Bounds without integrals for a cosine potential between two walls

(a) A particle on 0 < θ < π, with ψ = 0 at both ends, has H = −d²/dθ² + V with V = −cos θ − cos 2θ (ħ²/2m = 1). E₀ is its lowest energy. Enclose E₀ between the extremes of local energies.
(b) As in (a), with V = −2 cos θ − cos 2θ.
(c) As in (a), with V = −10 cos θ − cos 2θ.

Bounds are rounded outwards (lower ones down, upper ones up). Gaps and percentages come from the rounded numbers as printed.

(a) Writing ψ = f(θ) sin θ turns H into −∇² + V on f, where ∇²f = f″ + 2f′ cot θ, with weight sin²θ, and V gains the constant 1. With c = cos θ ∈ [−1, 1] and the constant 1 included, V = −2c² − c + 2.

The positive function φ = exp(−∫W dθ) has the local energy U = Hφ/φ = V + div W − W², where div W = W′ + 2W cot θ. Barta's inequality gives E₀ ≥ inf U. If φ has finite energy, its energy is an average of U, so E₀ ≤ sup U too.

With W = (bc + a) sin θ, U = b²c⁴ + 2abc³ + (a² − b² + 4b − 2)c² + (−2ab + 3a − 1)c − a² − b + 2, and inf U is largest near a = 0.386 and b = 0.481. For W = (c/2 + 2/5) sin θ,
  div W = 2c² + 6c/5 − 1/2 and W² = −c⁴/4 − 2c³/5 + 9c²/100 + 2c/5 + 4/25
  U = c⁴/4 + 2c³/5 − 9c²/100 − c/5 + 67/50
  U − 51/40 = c⁴/4 + 2c³/5 − 9c²/100 − c/5 + 13/200 = (1/4)(c² + 4c/5 − 1/2)² + 1/400 ≥ 0
so E₀ ≥ 51/40 = 1.275.

The same form can make sup U small instead. For W = (2c/5 + 2/5) sin θ,
  div W = 8c²/5 + 6c/5 − 2/5 and W² = −4c⁴/25 − 8c³/25 + 8c/25 + 4/25
  U = 4c⁴/25 + 8c³/25 − 2c²/5 − 3c/25 + 36/25
  29/20 − U = −4c⁴/25 − 8c³/25 + 2c²/5 + 3c/25 + 1/100 = (c + 1/8)²[(1 − c)(4c/25 + 11/25) + 511/18800] + (1/188)(c + 57/80)² ≥ 0
so E₀ ≤ 29/20 = 1.45. Here φ is smooth and bounded.

So 1.275 ≤ E₀ ≤ 1.450, a gap of 5.2% of the zero-point energy (3.36). Numerically (uncertified) E₀ ≈ 1.3571. On the same scale the lower bound misses it by 2.4%, and the upper by 2.8%.

(b) With c = cos θ ∈ [−1, 1] and the constant 1 included, V = −2c² − 2c + 2.

With W = (bc + a) sin θ, U = b²c⁴ + 2abc³ + (a² − b² + 4b − 2)c² + (−2ab + 3a − 2)c − a² − b + 2, and inf U is largest near a = 0.709 and b = 0.364. For W = (3c/8 + 11/16) sin θ,
  div W = 3c²/2 + 33c/16 − 3/8 and W² = −9c⁴/64 − 33c³/64 − 85c²/256 + 33c/64 + 121/256
  U = 9c⁴/64 + 33c³/64 − 43c²/256 − 29c/64 + 295/256
  U − 15/16 = (c − 7/12)²[(c + 1)(9c/64 + 69/128) + 39/1024] + (907/49152 − 17c/1536) ≥ 0
so E₀ ≥ 15/16 > 0.937.

The same form can make sup U small instead. For W = (c/5 + 21/25) sin θ,
  div W = 4c²/5 + 63c/25 − 1/5 and W² = −c⁴/25 − 42c³/125 − 416c²/625 + 42c/125 + 441/625
  U = c⁴/25 + 42c³/125 − 334c²/625 + 23c/125 + 684/625
  28/25 − U = (1 − c)[(c − 1/5)²(c/25 + 49/125) + (31/3125 − 2c/625)] ≥ 0
so E₀ ≤ 28/25 = 1.12. Here φ is smooth and bounded.

So 0.937 ≤ E₀ ≤ 1.120, a gap of 4.5% of the zero-point energy (4.06). Numerically (uncertified) E₀ ≈ 1.0605. On the same scale the lower bound misses it by 3.0%, and the upper by 1.5%.

(c) With c = cos θ ∈ [−1, 1] and the constant 1 included, V = −2c² − 10c + 2.

With W = (bc + a) sin θ, U = b²c⁴ + 2abc³ + (a² − b² + 4b − 2)c² + (−2ab + 3a − 10)c − a² − b + 2, and inf U is largest near a = 2.37 and b = −0.273. For W = (12/5 − 3c/10) sin θ,
  div W = −6c²/5 + 36c/5 + 3/10 and W² = −9c⁴/100 + 36c³/25 − 567c²/100 − 36c/25 + 144/25
  U = 9c⁴/100 − 36c³/25 + 247c²/100 − 34c/25 − 173/50
  U + 37/10 = (1 − c)[(c − 1/3)²(189/1600 − 9c/100) + (75/64)(c − 11/25)²] ≥ 0
so E₀ ≥ −37/10 = −3.7.

The same form can make sup U small instead. For W = (10/3 − 4c/3) sin θ,
  div W = −16c²/3 + 10c + 4/3 and W² = −16c⁴/9 + 80c³/9 − 28c²/3 − 80c/9 + 100/9
  U = 16c⁴/9 − 80c³/9 + 2c² + 80c/9 − 70/9
  −25/8 − U = −16c⁴/9 + 80c³/9 − 2c² − 80c/9 + 335/72 = (c − 3/4)²[(c + 1)(8 − 16c/9) + 17/63] + (4/63)(c + 1/8)² ≥ 0
so E₀ ≤ −25/8 < −3.12. Here φ is smooth and bounded.

So −3.70 ≤ E₀ ≤ −3.12, a gap of 7.9% of the zero-point energy (7.33). Numerically (uncertified) E₀ ≈ −3.666. On the same scale the lower bound misses it by 0.46%, and the upper by 7.4%.